Bounds on the magnetization curve of the mixed-spin (1, 1/2) Heisenberg antiferromagnet on the diamond-decorated CdSO₄ net, J = (1/5, 1, 1/5, 1)

Spins 1 (A sites) and 1/2 (B and C sites) sit on the infinite CdSO₄ net with every bond replaced by a bonded pair of sites, each joined to both its ends. Its 3D cell has ten sites (A1, A2, B1 to B4, C1 to C4), and B1(−1,0,0) is B1 shifted by (−1,0,0) cells. Each cell's 20 bonds form four symmetry classes:
class 1, J₁ = 1/5: A1–B1, A1–B1(−1,0,0), A1–B2, A1–B2(−1,0,0), A2–B3, A2–B3(0,1,0), A2–B4, A2–B4(0,1,0) (making one-dimensional strands)
class 2, J₂ = 1: B1–B2, B3–B4 (making dimers)
class 3, J₃ = 1/5: A1–C1, A1–C2, A1–C3(0,0,1), A1–C4(0,0,1), A2–C1, A2–C2, A2–C3, A2–C4 (making one-dimensional strands)
class 4, J₄ = 1: C1–C2, C3–C4 (making dimers)
H = Σ J Sᵢ·Sⱼ − h Σ Sᶻᵢ counts each bond once, with ħ = 1. Bound the ground-state energy per site e at every h ≥ 0, and the field h* at which all spins become polarized.

Decimal bounds and ranges are rounded outwards (lower ends down, upper ends up), and the cone's coefficient of sin²θ up. Gaps and the trial energy's size come from the rounded bounds.

Let c₁, c₂, c₃, c₄ be the mean of ⟨S·S⟩ over each class, and m that of ⟨Sᶻ⟩, which by site letter is m = (1/5)m(A) + (2/5)m(B) + (2/5)m(C). Then e = (4/25)c₁ + (1/5)c₂ + (4/25)c₃ + (1/5)c₄ − hm. A piece with total spin T has Tᶻ ≤ T, so any rising line under its levels, plotted against T, is an operator inequality in Tᶻ. Averaged over the piece's symmetry copies, it holds for these means in any state. S₁, S₂, … are a piece's spins as listed, and a sum of spins shares its letter with its quantum number.

The bond B1–A1 has levels −1, 1/2 at T = 1/2, 3/2, so c₁ ≥ max[−1, (3/2)m(A) + (3/2)m(B) − 7/4].
The bond B1–B2 has levels −3/4, 1/4 at T = 0, 1, so c₂ ≥ max[−3/4, 2m(B) − 3/4].
The bond C1–A1 likewise gives c₃ ≥ max[−1, (3/2)m(A) + (3/2)m(C) − 7/4].
The bond C1–C2 likewise gives c₄ ≥ max[−3/4, 2m(C) − 3/4].
(a) On the bow tie {A1, B1, B2, C1, C2}, K = S₂+S₃, L = S₄+S₅, M = K+L and T = S₁+M give S₁·M + 2S₄·S₅ + 2S₂·S₃ = (1/2)T(T+1) − (1/2)M(M+1) + L(L+1) + K(K+1) − 4. Its lowest level for each T is −3, −3, 0, 3 at T = 0, 1, 2, 3, and Tᶻ averages to m(A) + 2m(B) + 2m(C). So
  2c₁ + 2c₂ + 2c₃ + 2c₄ ≥ max[−3, 3m(A) + 6m(B) + 6m(C) − 6].

Minimizing e under these, with c₁ ≤ 1/2, c₂ ≤ 1/4, c₃ ≤ 1/2, c₄ ≤ 1/4, |m(A)| ≤ 1, |m(B)| ≤ 1/2 and |m(C)| ≤ 1/2, gives a broken line:
h | optimal c₁, c₂, c₃, c₄ | optimal m(A), m(B), m(C) | e ≥
0 to 7/5 | 1/4, −3/4, −1/4, −3/4 | 1, 0, 0 | −3/10 − (1/5)h
above 7/5 | 1/2, 1/4, 1/2, 1/4 | 1, 1/2, 1/2 | 13/50 − (3/5)h
As e is concave in h, and its slope is at least −3/5, only the corners need proof, each by a positive combination of the inequalities:
  h = 0: e = (1/25)c₂ + (1/25)c₄ + (4/25)(c₁ + c₂ + c₃ + c₄) ≥ −3/100 − 3/100 − 6/25 = −3/10
  h = 7/5: e = (1/25)(−m(A)) + (1/25)(c₂ − 2m(B)) + (1/25)(c₄ − 2m(C)) + (2/25)(2c₁ + 2c₂ + 2c₃ + 2c₄ − 3m(A) − 6m(B) − 6m(C)) ≥ −1/25 − 3/100 − 3/100 − 12/25 = −29/50

Trial states give upper bounds. In the cone state the spins have azimuth 0° at A1, 0° at A2, 115° at B1, 245° at B2, 115° at B3, 245° at B4, 245° at C1, 115° at C2, 245° at C3, 115° at C4 in every cell, and one polar angle θ. So e ≤ −0.1318 sin²θ + (13/50) cos²θ − (3/5)h cos θ, which is least at cos θ ≈ 0.7657 h, up to 1.
State 1 has each class-2 bond at its lowest level with T = Tᶻ = 0, and the other spins up: c₁ = 0, c₂ = −3/4, c₃ = 1/2, c₄ = 1/4 and m = 2/5, so e ≤ −1/50 − (2/5)h.
State 2 has all spins up: c₁ = 1/2, c₂ = 1/4, c₃ = 1/2, c₄ = 1/4 and m = 3/5, so e ≤ 13/50 − (3/5)h.

The pieces are added one at a time below. Gaps are relative to 0.131, the size of the trial energy at h = 0. The last column is what the inequalities allow once e is at most the trial energy, before that is rounded.
h | e ≥ from bonds | with (a) | e ≤ | gap | m over its saturated value
0 | −0.620 | −0.300 | −0.131 (cone) | 129% | ≤ 0.54
0.2 | −0.640 | −0.340 | −0.140 (cone) | 153% | ≤ 0.61
0.4 | −0.660 | −0.380 | −0.180 (state 1) | 153% | ≤ 0.67
0.6 | −0.680 | −0.420 | −0.260 (state 1) | 122% | ≤ 0.67
0.8 | −0.700 | −0.460 | −0.340 (state 1) | 92% | 0.08 to 0.67
1 | −0.720 | −0.500 | −0.420 (state 1) | 61% | 0.20 to 0.67
1.2 | −0.740 | −0.540 | −0.500 (state 1) | 31% | 0.27 to 0.67

Above h = 7/5 the lower bound equals the polarized state's energy, so h* ≤ 7/5 = 1.4. The cone is lower than that state up to h = 1.306. Small tilts εu, with u = 0, 0, 0, 0, 0, 0, 0, 0, 1, −1 on A1, A2, B1, B2, B3, B4, C1, C2, C3, C4, do better. As Σ(uᵢ − uⱼ)² is 0, 0, 4 and 4 by class, they change a cell's energy by ε²/2 times hΣSᵢuᵢ² − ΣJSᵢSⱼ(uᵢ − uⱼ)² = h − 7/5, which is negative for h < 7/5. So h* = 7/5 exactly.